Weighted cluster bounds for the spinless t–V model on the ladder with decorated rungs at n = 1/2

Spinless fermions move on an infinite one-dimensional lattice with sites A, B and C in each cell. Each cell's bonds, with the far end's cell offset in brackets, are of two types:
  α (legs): A–A(1), C–C(1)
  β (rungs): A–B, B–C
Coordination numbers are 3 for A and C, and 2 for B.

  H = Σ_bonds [−t T_ij + V q_i q_j],

with T_ij = c†_i c_j + h.c. and q_i = n_i − ½. Here t = 1 and V = 4. There are n = 1/2 fermions per site, or 3/2 per cell, and e is the ground-state energy per site. How well do clusters of 2 to 14 sites bound e from below?

Bounds are rounded outwards (lower ones down, upper ones up). Unless stated otherwise, gaps and percentages come from the printed numbers.

Single bonds. First write H as a sum of two-site operators h.
  α, 2 per cell (1 = A, 2 = A): h = −T_12 + 4 q_1 q_2. With N = 0 to 2 fermions the lowest levels are 1, −2 and 1.
  β, 2 per cell (1 = A, 2 = B): the same h as α.
The minima add, so e ≥ [2 × (−2) + 2 × (−2)]/3 ≥ −2.6667.

Upper bounds come from trial states. Uncorrelated sites, filled at random, have energy 0. A Hartree–Fock state in a doubled cell (densities that differ by up to 0.90 on equivalent sites) gives e ≤ −1.51836. Matrix-product states of bond dimension 16 and 40 give e ≤ −1.52122 and −1.52123. A gap is the distance from a lower bound to −1.52123, relative to the energy 1.52123 gained over the uncorrelated sites.

Anderson's clusters. Averaging a ground state over the lattice's symmetries keeps its energy and gives equivalent terms equal means. The equivalent sites are A ~ C. So if a cluster operator h has the same total coefficient, for each type of term, as one cell of H, then 3e = ⟨h⟩, which is at least the lowest level λ of h over all sectors of particle number. Particle–hole symmetry makes a chemical potential unnecessary. A cluster's means refer to the lowest state of h, or to a mixture if there are several. The table gives the lower bound on e when each total is shared equally, and when the shares are optimized. Sites are named by position, so B1 is site B of cell 1.
row | sites | shape | bonds | largest sector | equal weights | optimized | gap | seconds
(a) | A0 B0 A1 | path | 1α 1β | 3 | −1.82137 | −1.82137 | 20% | <0.1
(b) | A0 B0 C0 A1 | path | 1α 2β | 6 | −2.08089 | −1.82137 | 20% | <0.1
(c) | A0 A1 B1 A2 | star | 2α 1β | 6 | −1.69052 | −1.69052 | 11% | <0.1
(d) | A0 B0 C0 A1 C1 | path | 2α 2β | 10 | −1.76147 | −1.76147 | 16% | <0.1
(e) | A0 A1 B1 C1 A2 | tree | 2α 2β | 10 | −1.70364 | −1.60311 | 5.4% | <0.1
(f) | A0 B0 C0 A1 B1 C1 | 6-ring | 2α 4β | 20 | −1.76093 | −1.76093 | 16% | <0.1
(g) | A0 A1 B1 A2 B2 A3 | tree | 3α 2β | 20 | −1.66400 | −1.63370 | 7.4% | <0.1
(h) | A0 B0 C0 A1 B1 C1 A2 | 6-ring, one dangling site | 3α 4β | 35 | −1.62771 | −1.57816 | 3.7% | 0.2
(i) | A0 A1 B1 C1 A2 B2 A3 | tree | 3α 3β | 35 | −1.66812 | −1.56947 | 3.2% | 0.1
(j) | A0 B0 C0 A1 B1 C1 A2 C2 | 6-ring, two dangling sites | 4α 4β | 70 | −1.59464 | −1.56035 | 2.6% | 0.1
(k) | A0 B0 C0 A1 B1 C1 A2 B2 C2 | two 6-rings | 4α 6β | 126 | −1.57920 | −1.55019 | 1.9% | 0.1
(l) | A0 C0 A1 B1 C1 A2 B2 C2 A3 | 6-ring, three dangling sites | 5α 4β | 126 | −1.59033 | −1.54558 | 1.6% | 0.3
(m) | A0 B0 C0 A1 B1 C1 A2 B2 C2 A3 | two 6-rings, one dangling site | 5α 6β | 252 | −1.59023 | −1.54211 | 1.4% | 0.8
(n) | A0 C0 A1 B1 C1 A2 B2 C2 A3 C3 | 6-ring, four dangling sites | 6α 4β | 252 | −1.57693 | −1.53954 | 1.2% | 0.2
(o) | A0 B0 C0 A1 B1 C1 A2 B2 C2 A3 B3 C3 | three 6-rings | 6α 8β | 924 | −1.56733 | −1.53447 | 0.87% | 0.8
(p) | A0 C0 A1 B1 C1 A2 B2 C2 A3 B3 C3 A4 | two 6-rings, three dangling sites | 7α 6β | 924 | −1.56883 | −1.52953 | 0.55% | 2
(q) | A0 B0 C0 A1 B1 C1 A2 B2 C2 A3 B3 C3 A4 C4 | three 6-rings, two dangling sites | 8α 8β | 3432 | −1.55862 | −1.52596 | 0.31% | 5
With equal weights (b), (d), (e), (f), (i) and (m) each lose to some smaller cluster. Optimized, (k) with 9 sites beats every equal-weight row. At equal size, optimized (g) beats (f), (i) beats (h), (l) beats (k), (n) beats (m) and (p) beats (o) despite having fewer bonds.

Number the sites as listed, from 1. Row (b) has bonds α 14, β 12 23. Its optimized weights round to
  h = −2 T_14 − 2 T_12 + 8 q_1 q_4 + 8 q_1 q_2.
With 0, 1, 2, … fermions the lowest levels are about 4.00, −5.464, −5.464, −5.464, 4.00. The proved minimum gives e ≥ −5.46411/3 = −1.82137.

Row (e) has bonds α 12 25, β 23 34. Its optimized weights round to
  h = −2(T_12 + T_25)/2 − 1.15 T_23 − 0.85 T_34 + 8(q_1 q_2 + q_2 q_5)/2 + 8.47 q_2 q_3 − 0.47 q_3 q_4.
The levels are about 4.00, −4.808, −4.809, −4.809, −4.808, 4.00. The proved minimum gives e ≥ −4.80935/3 ≥ −1.60312. A separate certificate, not shown, has less rounded coefficients, and its own minimum over all particle numbers gives −1.60311.

Row (l) has bonds α 13 25 36 58 69, β 34 45 67 78. In its certificate, h is the sum over rows of the coefficient times the average of the operators.
operators | equal share | mean at equal shares (uncertified) | optimized coefficient, rounded
T_ij on α bonds, total −2:
  T_13 | 1/5 | 0.43 | −0.52
  T_25 | 1/5 | 0.43 | −0.43
  T_36 | 1/5 | 0.19 | −0.47
  T_58 | 1/5 | 0.23 | −0.17
  T_69 | 1/5 | 0.49 | −0.41
T_ij on β bonds, total −2:
  T_34 | 1/4 | 0.36 | −0.81
  T_45 | 1/4 | 0.36 | −0.61
  T_67 | 1/4 | 0.31 | −0.18
  T_78 | 1/4 | 0.55 | −0.4
q_i q_j on α bonds, total 8:
  q_1 q_3 | 1/5 | −0.22 | 0.73
  q_2 q_5 | 1/5 | −0.22 | 0.34
  q_3 q_6 | 1/5 | −0.17 | 4.41
  q_5 q_8 | 1/5 | −0.18 | 2.58
  q_6 q_9 | 1/5 | −0.23 | −0.06
q_i q_j on β bonds, total 8:
  q_3 q_4 | 1/4 | −0.20 | 3.7
  q_4 q_5 | 1/4 | −0.20 | 3.5
  q_6 q_7 | 1/4 | −0.18 | 2.21
  q_7 q_8 | 1/4 | −0.23 | −1.41
The levels are about 4.00, −1.10, −4.21, −4.624, −4.637, −4.637, −4.624, −4.21, −1.10, 4.00. The proved minimum gives e ≥ −4.63676/3 ≥ −1.54559. A separate certificate with less rounded coefficients gives −1.54558. Equal weights let ⟨T_69⟩ exceed ⟨T_36⟩ by 0.30, and the optimum brings both to about 0.28.

Reweighting (l) gains 0.04475, or 65% of its gap at equal weights. By the unrounded bounds of separate runs, reweighting only q_i q_j gives 82% of that gain and only T_ij gives 44%.

The gap 0.02435 of (l) splits among the terms of H by the difference of their uncertified means:
term | coefficient per site | mean in the bound | in the best trial state | part of the gap
T_ij on α bonds | −2/3 | 0.2814 | 0.2313 | 0.033
T_ij on β bonds | −2/3 | 0.3711 | 0.3156 | 0.037
q_i q_j on α bonds | 8/3 | −0.2040 | −0.2108 | −0.018
q_i q_j on β bonds | 8/3 | −0.2125 | −0.2229 | −0.028

Result: −1.52596 ≤ e ≤ −1.52123, a gap of 0.31%. The lower bound comes from row (q), by a separate certificate that is not shown.